Enclosing the natural occupation numbers of PO₂

PO₂ lies in the yz plane, with z pointing from P along the bisector of its two equal bonds. It has P–O = 1.49 Å and ∠OPO = 133°. Ĥ is the Coulomb Hamiltonian of 17 electrons (14 more are frozen) in 11 orbitals: 5a₁² 3b₂² 6a₁² 4b₂² 7a₁² 2b₁² 5b₂² 1a₂² 8a₁¹ of Hartree–Fock (ROHF) in cc-pVDZ, and the lowest 2 of the 3 virtual combinations closest to the STO-3G space. Its rounded integrals define a finite-basis problem, not the continuum one. Energies are in mEh, with totals counted from E(ROHF) = −490.415 Eh. The spin-averaged Fock levels are 5a₁ −1396 (74% on O), 3b₂ −1345 (80% on O), 6a₁ −751 (70% on O), 4b₂ −621 (85% on O), 7a₁ −608 (71% on O), 2b₁ −594 (66% on O), 5b₂ −516 (99% on O), 1a₂ −508 (100% on O), 8a₁ −246 (58% on P), 3b₁ 136 (67% on P) and 9a₁ 380 (61% on P). Percentages are uncertified weights of orbitals on sets of like atoms and, below, of vectors in excitations i → a of the ROHF determinant (only the largest are listed).

ψ is the lowest of 1391 ²A₁ states (in C₂v), and n₁ ≥ … ≥ n₁₁ are the eigenvalues of its spin-summed one-electron density matrix. Given sharp floors L under its energy and β under the next level, bound them from the energies E and occupations of trial states φ: configuration interaction truncated by excitation rank. Bounds are rounded outwards. Widths are taken from the printed bounds; other table entries, intermediate steps and diagnostics use unrounded values.

As an exception, sums of occupations come from their rounded bounds. The margin (±) from Weyl's inequality is rounded up.

The second ²A₁ level (81% 7a₁ → 8a₁), rounded down, is β = 110. A verified Cholesky factorization of Ĥ − β plus a rank-one term proves that only ψ lies below it (this step needs the whole matrix, and is not timed below). A converged Temple bound gives L ≈ −86.3583. By Eckart, the angle between φ and ψ has sin²θ ≤ (E − L)/(β − L). Half of any orbital's occupation is a probability, sin²α, and no measurement separates two states by more than their angle, so α moves by at most θ. By min–max this holds for each n_k.

CISDT lies 1.3964 above L, so θ ≤ arcsin √(1.3964/196.358) < 0.08444. Its n₁₀ = 0.0728 has α = 0.1920, so ψ's lies between 2 sin²(0.1920 − θ) and 2 sin²(0.1920 + θ), in [0.023, 0.149]. Its n₈ = 1.9598 has α = 1.4285, so ψ's lies between 2 sin²(1.4285 − θ) and 2 sin²(1.4285 + θ), in [1.898, 1.994]. Weyl's inequality with the trace distance gives only n₁₀ = 0.0728 ± 0.169, which does not even prove it positive. The last column divides by the uncertified true n₁₀ = 0.0762.
φ | dimension | ms to find φ | E − L | θ ≤ | true θ (uncertified) | n₈ of φ | of ψ | n₁₀ of φ | of ψ | width/n₁₀
ROHF | 1 | <0.1 | 86.4 | 0.726 | 0.29 | 2 | [1.120, 2] | 0 | [0, 0.880] | 12
CIS | 13 | 0.6 | 83.6 | 0.712 | 0.28 | 1.9972 | [1.074, 2] | 0.0028 | [0, 0.926] | 12
CISD | 123 | 2 | 9.91 | 0.227 | 0.080 | 1.9727 | [1.772, 2] | 0.0530 | [0, 0.290] | 3.8
CISDT | 534 | 32 | 1.40 | 0.0845 | 0.026 | 1.9598 | [1.898, 1.994] | 0.0728 | [0.023, 0.149] | 1.7
CISDTQ | 1133 | 240 | 0.111 | 0.0238 | 0.0058 | 1.9583 | [1.943, 1.971] | 0.0759 | [0.058, 0.096] | 0.50

With CISDTQ's θ ≤ 0.0238:
occupation | φ's natural orbital | in φ | α | in ψ
n₁ | 85% 5a₁ | 1.9996 | 1.5565 | [1.9971, 2]
n₂ | 91% 3b₂ | 1.9995 | 1.5558 | [1.9969, 2]
n₃ | 69% 7a₁ | 1.9861 | 1.4873 | [1.977, 1.993]
n₄ | 69% 6a₁ | 1.9850 | 1.4840 | [1.975, 1.993]
n₅ | 66% 5b₂ | 1.9779 | 1.4656 | [1.966, 1.987]
n₆ | 60% 4b₂ | 1.9742 | 1.4570 | [1.962, 1.984]
n₇ | 100% 2b₁ | 1.9709 | 1.4499 | [1.958, 1.982]
n₈ | 100% 1a₂ | 1.9583 | 1.4258 | [1.943, 1.971]
n₉ | 100% 8a₁ | 1.0294 | 0.8001 | [0.981, 1.077]
n₁₀ | 100% 3b₁ | 0.0759 | 0.1960 | [0.058, 0.096]
n₁₁ | 100% 9a₁ | 0.0432 | 0.1475 | [0.030, 0.059]

The weak occupations, from n₁₀ on, add up to [0.088, 0.155], while 17 less the others gives [0.01, 0.25]. Between 0.02 and 1.98, a common rule for choosing active orbitals, lie n₈ to n₁₁, and n₃, n₄, n₅, n₆ and n₇ remain undecided. Lowering L by 0.1 would widen n₁₀ to [0.052, 0.103], by 1 to [0.029, 0.144] and by 10 to [0, 0.332].

Varying ∠OPO, with new orbitals, CISDTQ gives:
∠OPO | E − L | β − L | θ ≤ | n₈ of φ | of ψ | n₁₀ of φ | of ψ
120° | 0.113 | 176 | 0.0254 | 1.9554 (1a₂) | [1.939, 1.970] | 0.0784 (3b₁) | [0.059, 0.100]
133° | 0.111 | 196 | 0.0238 | 1.9583 (1a₂) | [1.943, 1.971] | 0.0759 (3b₁) | [0.058, 0.096]
140° | 0.112 | 207 | 0.0233 | 1.9589 (1a₂) | [1.944, 1.972] | 0.0757 (3b₁) | [0.058, 0.095]
160° | 0.124 | 210 | 0.0243 | 1.9582 (1a₂) | [1.943, 1.971] | 0.0794 (3b₁) | [0.061, 0.100]